The anatomy of a DQG certificate for propynal (HCCCHO) with C2–C3 at 1.7 Å, (10e, 10o)

The model geometry is planar Cs, with these bond lengths in Å: C1–C2 1.20; C2–C3 1.43; C3–O 1.19; C1–H1 1.05; C3–H2 1.12. Angles: C2–C1–H1 180°, C1–C2–C3 180°, O–C3–C2 126°, H2–C3–C2 112°. From there C2–C3 is set to 1.7 Å, the pieces moving rigidly. H is the Coulomb Hamiltonian of 10 electrons in the 10 natural orbitals of a ¹A′ CASSCF/def2-SVP solution, with 9 inner orbitals (9 a′) kept full. This finite model is defined by its integrals in double precision, and its lower bounds say nothing about the continuum.

Orbitals (Cs labels; main atomic weights):
1 (a′): σ(C1–C2); C1 2p 31%, C2 2s 29%, C1 2s 20%
2 (a′): σ(C2–C3); C2 2p 34%, C3 2p 31%, C2 2s 21%
3 (a″): π(C1–C2); C2 2p 47%, C1 2p 42%
4 (a′): in-plane π(C1–C2); C1 2p 50%, C2 2p 49%
5 (a″): π(C3–O); O 2p 59%, C3 2p 30%
6 (a″): π*(C3–O); C3 2p 48%, O 2p 32%
7 (a′): in-plane π*(C1–C2); C2 2p 50%, C1 2p 49%
8 (a″): π*(C–C); C2 2p 44%, C1 2p 37%
9 (a′): σ*(C2–C3); C2 2s 34%, C3 2p 28%, C3 2s 17%
10 (a′): σ*(C1–C2); C1 2s 37%, C2 2p 32%, C2 2s 13%

The determinant Φ with occupations |2222200000⟩ lies at −189.3650 hartree. E is H's lowest singlet eigenvalue, in millihartree (mEh) from there, and −E will be called the correlation energy. Which spin and symmetry blocks of the D, Q and G conditions carry the lower bound, and which squares hold its slack?

Energy bounds are rounded outwards (lower ones down, upper ones up). The gaps and percentages that follow come from the printed numbers, except the channels' shares in Φ and Ψ, which are rounded to add up to 100%.

⟨H⟩ is linear in the one- and two-electron density matrices (the moments), so its minimum under conditions that every state obeys is a lower bound, here certified in interval arithmetic. The minimizing moments are called the optimum. With annihilators a, occupations n = a†a and their total N, ⟨B†B⟩ ≥ 0 for any linear combination B of monomials aa (D), a†a† (Q) or a†a (G). The moments are spin-invariant, and obey the sum rules ⟨X(N − 10)⟩ = ⟨XS_z⟩ = 0 for X = 1 or a†a. So the 10 electrons form 15 singlet and 30 triplet pairs, as do the 10 holes. The singlet operators are P(p,q) = (a_p↑a_q↓ + a_q↑a_p↓)/√2, P(p,p) = a_p↑a_p↓ and C(p,q) = (a†_p↑a_q↑ + a†_p↓a_q↓)/√2, and the triplets are represented by R(p,q) = a_p↑a_q↑ and M(p,q) = a†_p↑a_q↓. Each condition thus splits into a singlet and a triplet channel, which are matrices with a row for each operator.

Full CI (9,772 ¹A′ functions) gives a state Ψ with the leading weights |2222200000⟩ 0.877, |2222020000⟩ 0.026, |2220202000⟩ 0.014, |2211201100⟩ 0.011, |2022200020⟩ 0.010, |2202200200⟩ 0.0065 and occupations 1.983, 1.964, 1.939, 1.938, 1.918, 0.087, 0.062, 0.057, 0.038, 0.015. Ψ proves E ≤ −172.1 and is numerically exact, so a lower bound's gap to that is its own slack. DQG gives E ≥ −194.9 in 3.8 s, a gap of 22.8 mEh, or 13% of the correlation energy.

The multipliers found write H − L = Σ w B†B, with L the bound and w ≥ 0 in mEh, up to the sum rules and the spin average. So in Φ the squares add up to −L = 194.9 mEh. These are the largest, with the leading terms of each normalized B (all such details are uncertified).
block | terms of B that annihilate Φ | its other terms | w | ⟨B†B⟩ in Φ | product
G singlet A′ | 0.54 C(1,10) − 0.38 C(2,9) − 0.34 C(4,7) + … | 0.23 C(5,5) − 0.14 C(7,4) + 0.13 C(8,3) − 0.10 C(1,1) − 0.08 C(2,2) + … | 1331 | 0.054 | 71.9
G singlet A′ | 0.31 C(2,9) − 0.26 C(6,6) + 0.26 C(9,10) + … | −0.29 C(5,5) + 0.28 C(1,1) − 0.24 C(2,2) + 0.16 C(4,4) + 0.09 C(3,3) + … | 1556 | 0.016 | 24.9
G triplet A′ | 0.74 M(1,10) + 0.41 M(1,9) − 0.30 M(4,7) + … | 0.09 M(7,4) − 0.08 M(8,3) − 0.06 M(10,1) − 0.04 M(6,3) + 0.03 M(9,2) + … | 656 | 0.021 | 13.8
G singlet A′ | 0.55 C(5,6) + 0.31 C(1,10) + 0.28 C(9,9) + … | 0.33 C(2,2) − 0.27 C(5,5) + 0.12 C(6,5) − 0.06 C(1,1) − 0.05 C(8,5) + … | 533 | 0.022 | 11.7
That is 63% of the sum.

In Ψ they add up to the gap, and the bound would be exact if every B annihilated Ψ. These are the largest there.
block | terms of B that annihilate Φ | its other terms | w | ⟨B†B⟩ in Ψ | product
G singlet A′ | 0.31 C(2,9) − 0.26 C(6,6) + 0.26 C(9,10) + … | −0.29 C(5,5) + 0.28 C(1,1) − 0.24 C(2,2) + 0.16 C(4,4) + 0.09 C(3,3) + … | 1556 | 0.00098 | 1.52
G singlet A′ | 0.54 C(1,10) − 0.38 C(2,9) − 0.34 C(4,7) + … | 0.23 C(5,5) − 0.14 C(7,4) + 0.13 C(8,3) − 0.10 C(1,1) − 0.08 C(2,2) + … | 1331 | 0.0011 | 1.46
G singlet A″ | 0.43 C(1,8) + 0.39 C(3,10) − 0.34 C(8,10) + … | 0.04 C(9,3) − 0.04 C(8,2) − 0.03 C(6,2) + 0.03 C(8,1) + 0.02 C(10,3) + … | 483 | 0.0028 | 1.35
G singlet A′ | 0.40 C(1,7) − 0.39 C(4,10) − 0.36 C(7,10) + … | −0.06 C(5,5) + 0.05 C(1,1) − 0.04 C(9,4) − 0.04 C(7,2) − 0.03 C(9,2) + … | 474 | 0.0027 | 1.28
That is 25% of the sum.

Each channel's share of those two sums, over all its squares before rounding, and the bound without it:
channel | rows | in Φ | in Ψ | E ≥ without it | factor on the gap
D singlet | 55 | 6% | 7% | −200.5 | ×1.25
D triplet | 45 | < 1% | 5% | −195.9 | ×1.04
Q singlet | 55 | 8% | 5% | −200.9 | ×1.26
Q triplet | 45 | < 1% | 6% | −195.6 | ×1.03
G singlet | 100 | 68% | 60% | −1518 | ×59.0
G triplet | 100 | 18% | 17% | −213.0 | ×1.79

Without the G singlet, the optimum violates G, for example on orbitals 3 [π(C1–C2)], 4 [in-plane π(C1–C2)], 5 [π(C3–O)], 7 [in-plane π*(C1–C2)] and 8 [π*(C–C)]. Take B₁ = a†₈↑a₃↑, B₂ = n₅↑ and B₃ = a†₄↑a₇↑.
rounded mean of | Ψ | optimum
B₁†B₁ = n₃↑(1−n₈↑) = n₃↑ − n₃↑n₈↑ | 0.960 | 0.582
B₂†B₂ = n₅↑ | 0.959 | 0.510
B₃†B₃ = (1−n₄↑)n₇↑ = n₇↑ − n₄↑n₇↑ | 0.028 | 0.204
B₁†B₂ = n₅↑a†₃↑a₈↑ | 0.000 | −0.212
B₁†B₃ = a†₃↑a₈↑a†₄↑a₇↑ = −a†₃↑a†₄↑a₈↑a₇↑ | 0.037 | 0.385
B₂†B₃ = n₅↑a†₄↑a₇↑ | 0.000 | 0.237
For B = B₁ + B₂ − B₃, the last column gives ⟨B†B⟩ = 0.582 + 0.510 + 0.204 − 2×0.212 − 2×0.385 − 2×0.237 = −0.372, against 1.873 in Ψ.

Without the G triplet, the optimum violates G, for example on orbitals 2 [σ(C2–C3)], 5 [π(C3–O)], 6 [π*(C3–O)] and 9 [σ*(C2–C3)]. Take B₁ = a†₉↑a₂↓, B₂ = a†₆↑a₅↓ and B₃ = a†₂↑a₉↓.
rounded mean of | Ψ | optimum
B₁†B₁ = n₂↓(1−n₉↑) = n₂↓ − n₂↓n₉↑ | 0.977 | 0.967
B₂†B₂ = n₅↓(1−n₆↑) = n₅↓ − n₅↓n₆↑ | 0.950 | 0.946
B₃†B₃ = (1−n₂↑)n₉↓ = n₉↓ − n₂↑n₉↓ | 0.014 | 0.021
B₁†B₂ = a†₂↓a₉↑a†₆↑a₅↓ = −a†₂↓a†₆↑a₉↑a₅↓ | −0.006 | −0.004
B₁†B₃ = a†₂↓a₉↑a†₂↑a₉↓ = −a†₂↑a†₂↓a₉↓a₉↑ | 0.106 | 0.146
B₂†B₃ = a†₅↓a₆↑a†₂↑a₉↓ = −a†₂↑a†₅↓a₉↓a₆↑ | −0.019 | −0.084
For B = B₁ − B₂ − 7B₃, the last column gives ⟨B†B⟩ = 0.967 + 0.946 + 49×0.021 + 2×0.004 − 14×0.146 − 14×0.084 = −0.270, against 0.875 in Ψ.

Without the Q singlet, the optimum violates Q, for example on orbitals 2 [σ(C2–C3)], 5 [π(C3–O)] and 6 [π*(C3–O)]. Take B₁ = a†₆↑a†₆↓, B₂ = a†₅↑a†₅↓ and B₃ = a†₂↑a†₂↓.
rounded mean of | Ψ | optimum
B₁†B₁ = (1−n₆↑)(1−n₆↓) = 1 − n₆↑ − n₆↓ + n₆↑n₆↓ | 0.946 | 0.937
B₂†B₂ = (1−n₅↑)(1−n₅↓) = 1 − n₅↑ − n₅↓ + n₅↑n₅↓ | 0.035 | 0.033
B₃†B₃ = (1−n₂↑)(1−n₂↓) = 1 − n₂↑ − n₂↓ + n₂↑n₂↓ | 0.014 | 0.019
B₁†B₂ = a₆↓a₆↑a†₅↑a†₅↓ = a†₅↑a†₅↓a₆↓a₆↑ | −0.163 | −0.177
B₁†B₃ = a₆↓a₆↑a†₂↑a†₂↓ = a†₂↑a†₂↓a₆↓a₆↑ | −0.012 | −0.084
B₂†B₃ = a₅↓a₅↑a†₂↑a†₂↓ = a†₂↑a†₂↓a₅↓a₅↑ | 0.002 | −0.009
For B = B₁ + 3B₂ + 2B₃, the last column gives ⟨B†B⟩ = 0.937 + 9×0.033 + 4×0.019 − 6×0.177 − 4×0.084 − 12×0.009 = −0.196, against 0.315 in Ψ.

Without the D singlet, the optimum violates D, for example on orbitals 5 [π(C3–O)], 6 [π*(C3–O)] and 9 [σ*(C2–C3)]. Take B₁ = a₅↓a₅↑, B₂ = a₆↓a₆↑ and B₃ = a₉↓a₉↑.
rounded mean of | Ψ | optimum
B₁†B₁ = n₅↑n₅↓ | 0.953 | 0.950
B₂†B₂ = n₆↑n₆↓ | 0.032 | 0.034
B₃†B₃ = n₉↑n₉↓ | 0.012 | 0.016
B₁†B₂ = a†₅↑a†₅↓a₆↓a₆↑ | −0.163 | −0.176
B₁†B₃ = a†₅↑a†₅↓a₉↓a₉↑ | −0.003 | −0.012
B₂†B₃ = a†₆↑a†₆↓a₉↓a₉↑ | 0.002 | −0.013
For B = B₁ + 4B₂ + 3B₃, the last column gives ⟨B†B⟩ = 0.950 + 16×0.034 + 9×0.016 − 8×0.176 − 6×0.012 − 24×0.013 = −0.154, against 0.299 in Ψ.

Without the D triplet, the optimum violates D, for example on orbitals 2 [σ(C2–C3)], 4 [in-plane π(C1–C2)], 7 [in-plane π*(C1–C2)], 9 [σ*(C2–C3)] and 10 [σ*(C1–C2)]. Take B₁ = a₁₀↑a₂↑, B₂ = a₉↑a₂↑ and B₃ = a₇↑a₄↑.
rounded mean of | Ψ | optimum
B₁†B₁ = n₂↑n₁₀↑ | 0.00565 | 0.00407
B₂†B₂ = n₂↑n₉↑ | 0.00479 | 0.00287
B₃†B₃ = n₄↑n₇↑ | 0.00296 | 0.00212
B₁†B₂ = n₂↑a†₁₀↑a₉↑ | 0.00386 | 0.00348
B₁†B₃ = a†₂↑a†₁₀↑a₇↑a₄↑ | −0.00028 | −0.00054
B₂†B₃ = a†₂↑a†₉↑a₇↑a₄↑ | −0.00074 | −0.00160
For B = B₁ − 2B₂ − B₃, the last column gives ⟨B†B⟩ = 0.00407 + 4×0.00287 + 0.00212 − 4×0.00348 + 2×0.00054 − 4×0.00160 = −0.00157, against 0.00993 in Ψ.

Dropping a single symmetry block of G gives these lower bounds, and factors on the gap.
symmetry | rows | singlet | triplet
A′ | 52 | −1488 (×57.7) | −212.7 (×1.78)
A″ | 48 | −210.4 (×1.68) | −195.6 (×1.03)